The first gap of the optical superlattice −8 cos 4x − 10 cos 8x − 10 cos 10x

An atom on the infinite line has H = −d²/dx² + V with V = −8 cos 4x − 10 cos 8x − 10 cos 10x, of period π, in recoil units. Bound the gap between bands 1 and 2.

Bounds are rounded outwards (lower ones down, upper ones up). Percentages, and bounds on the gap for this V, come from the printed numbers.

V is even, so by Floquet theory gap n lies between the levels aₙ and bₙ that grow out of cos nx and sin nx. Here they are a₁ and b₁, of antiperiod π. Adding the amplitudes gives V ≥ v = −28.

a₁ is the lowest level among cos x, cos 3x, cos 5x, …, where
V cos x = −4 cos 3x − 4 cos 5x − 5 cos 7x − 10 cos 9x − 5 cos 11x
V cos 3x = −4 cos x − 5 cos 5x − 9 cos 7x − 5 cos 11x − 5 cos 13x
V cos 5x = −4 cos x − 5 cos 3x − 5 cos 5x − 4 cos 9x − 5 cos 13x − 5 cos 15x
V cos 7x = −5 cos x − 9 cos 3x − 4 cos 11x − 5 cos 15x − 5 cos 17x
V cos 9x = −10 cos x − 4 cos 5x − 4 cos 13x − 5 cos 17x − 5 cos 19x
Twice the mean of f(H − E)g, for f and g up to cos 9x, is the matrix

  [1 − E, −4, −4, −5, −10]
  [−4, 9 − E, −5, −9, 0]
  [−4, −5, 20 − E, 0, −4]
  [−5, −9, 0, 49 − E, 0]
  [−10, 0, −4, 0, 81 − E]

At E = −4.48 its pivots in Gaussian elimination (exact in sign) are 5.48, 10.6, 15.6, 22.7 and −0.821. As one is negative, min–max gives a₁ < −4.48. On the omitted waves H − E ≥ q² + v − E, where q ≥ 11 is the wave number. So the Schur complement is at least the matrix minus Σ uuᵀ/(q² + v − E), with u each wave's column of couplings. For the lower bound take E = −5.14:

omitted | u | denominator
cos 11x | (−5, −5, 0, −4, 0) | 121 − 28 + 5.14 = 98.14
cos 13x | (0, −5, −5, 0, −4) | 169 − 28 + 5.14 = 146.14
cos 15x | (0, 0, −5, −5, 0) | 225 − 28 + 5.14 = 202.14
cos 17x | (0, 0, 0, −5, −5) | 289 − 28 + 5.14 = 266.14
cos 19x | (0, 0, 0, 0, −5) | 361 − 28 + 5.14 = 338.14

The entries that change are
(1, 1): 6.14 − 25/98.14 ≈ 5.885262
(1, 2): −4 − 25/98.14 ≈ −4.254738
(1, 4): −5 − 20/98.14 ≈ −5.203791
(2, 2): 14.14 − 25/98.14 − 25/146.14 ≈ 13.714193
(2, 3): −5 − 25/146.14 ≈ −5.171069
(2, 4): −9 − 20/98.14 ≈ −9.203791
(2, 5): 0 − 20/146.14 ≈ −0.136855
(3, 3): 25.14 − 25/146.14 − 25/202.14 ≈ 24.845255
(3, 4): 0 − 25/202.14 ≈ −0.123677
(3, 5): −4 − 20/146.14 ≈ −4.136855
(4, 4): 54.14 − 16/98.14 − 25/202.14 − 25/266.14 ≈ 53.759355
(4, 5): 0 − 25/266.14 ≈ −0.093936
(5, 5): 86.14 − 16/146.14 − 25/266.14 − 25/338.14 ≈ 85.862647

The pivots become 5.89, 10.6, 16.0, 22.0 and 0.698. As none is negative, a₁ ≥ −5.14.

b₁ is the lowest level among sin x, sin 3x, sin 5x, …, where
V sin x = 4 sin 3x − 4 sin 5x + 5 sin 7x − 5 sin 11x
V sin 3x = 4 sin x + 5 sin 5x + sin 7x − 5 sin 11x − 5 sin 13x
V sin 5x = −4 sin x + 5 sin 3x + 5 sin 5x − 4 sin 9x − 5 sin 13x − 5 sin 15x
V sin 7x = 5 sin x + sin 3x − 4 sin 11x − 5 sin 15x − 5 sin 17x
V sin 9x = −4 sin 5x − 4 sin 13x − 5 sin 17x − 5 sin 19x
Up to sin 9x the matrix is

  [1 − E, 4, −4, 5, 0]
  [4, 9 − E, 5, 1, 0]
  [−4, 5, 30 − E, 0, −4]
  [5, 1, 0, 49 − E, 0]
  [0, 0, −4, 0, 81 − E]

At E = −2 its pivots are 3.00, 5.67, 7.82, 0.0602 and −1175. As one is negative, b₁ < −2. For the lower bound take E = −2.07:

omitted | u | denominator
sin 11x | (−5, −5, 0, −4, 0) | 121 − 28 + 2.07 = 95.07
sin 13x | (0, −5, −5, 0, −4) | 169 − 28 + 2.07 = 143.07
sin 15x | (0, 0, −5, −5, 0) | 225 − 28 + 2.07 = 199.07
sin 17x | (0, 0, 0, −5, −5) | 289 − 28 + 2.07 = 263.07
sin 19x | (0, 0, 0, 0, −5) | 361 − 28 + 2.07 = 335.07

The entries that change are
(1, 1): 3.07 − 25/95.07 ≈ 2.8070
(1, 2): 4 − 25/95.07 ≈ 3.7370
(1, 4): 5 − 20/95.07 ≈ 4.7896
(2, 2): 11.07 − 25/95.07 − 25/143.07 ≈ 10.6323
(2, 3): 5 − 25/143.07 ≈ 4.8253
(2, 4): 1 − 20/95.07 ≈ 0.7896
(2, 5): 0 − 20/143.07 ≈ −0.1398
(3, 3): 32.07 − 25/143.07 − 25/199.07 ≈ 31.7697
(3, 4): 0 − 25/199.07 ≈ −0.1256
(3, 5): −4 − 20/143.07 ≈ −4.1398
(4, 4): 51.07 − 16/95.07 − 25/199.07 − 25/263.07 ≈ 50.6811
(4, 5): 0 − 25/263.07 ≈ −0.0950
(5, 5): 83.07 − 16/143.07 − 25/263.07 − 25/335.07 ≈ 82.7885

The pivots become 2.81, 5.66, 7.86, 1.39 and 34.4. As none is negative, b₁ ≥ −2.07.

So 2.41 ≤ b₁ − a₁ ≤ 3.14. With other numbers of waves in each sector:

waves | a₁ | b₁ | uncertainty/gap | time
1 | [−20, 2] | [−20, 2] | 1491% | 2 ms
2 | [−10.0, −0.6] | [−8.1, −0.6] | 573% | 3 ms
3 | [−6.8, −2.1] | [−2.49, −1.67] | 187% | 2 ms
4 | [−5.6, −3.4] | [−2.070, −1.999] | 77% | 2 ms
5 | [−5.14, −4.48] | [−2.067, −2.005] | 24% | 2 ms
6 | [−5.03, −4.88] | [−2.0549, −2.0450] | 5.4% | 3 ms
7 | [−5.009, −4.973] | [−2.0536, −2.0514] | 1.3% | 3 ms
8 | [−5.006, −4.995] | [−2.05341, −2.05279] | 0.39% | 3 ms
9 | [−5.0050, −5.0022] | [−2.053352, −2.053284] | 0.097% | 2 ms
10 | [−5.00479, −5.00429] | [−2.0533465, −2.0533385] | 0.017% | 2 ms
11 | [−5.004756, −5.004684] | [−2.05334597, −2.05334526] | 0.0025% | 2 ms
12 | [−5.004753, −5.004740] | [−2.05334594, −2.05334583] | 0.00044% | 2 ms

The gap therefore lies in [2.95139406, 2.95140717]. Against b₁ ≈ −2.0533, the upper bound from five waves, −2.0055, is 0.0478 too high and the lower one, −2.0663, is 0.0130 too low. Using the smallest denominator throughout would leave it 0.0190 too low. Aronszajn's projection of V − v on the same waves leaves it 0.0121 too low.

A band's Wannier function is centred on x = 0 if its two edges have the same parity, and on π/2 otherwise (Kohn, Zak). Certified with up to 24 waves, and rounded outwards:

band | bottom | top | centre
1 | a₀ ≥ −5.042 | a₁ ≤ −5.004 | 0
2 | b₁ ≥ −2.054 | a₂ ≤ −1.933 | π/2
3 | b₂ ≥ 7.110 | a₃ ≤ 8.838 | π/2

Changing one amplitude:

amplitude of cos 10x | a₁ − b₁
10 | [2.95, 2.96]
0 | 0, as the period shortens
−5 | [−1.49, −1.48]
−10 | [−2.96, −2.95]
−20 | [−5.73, −5.72]
−30 | [−8.19, −8.18]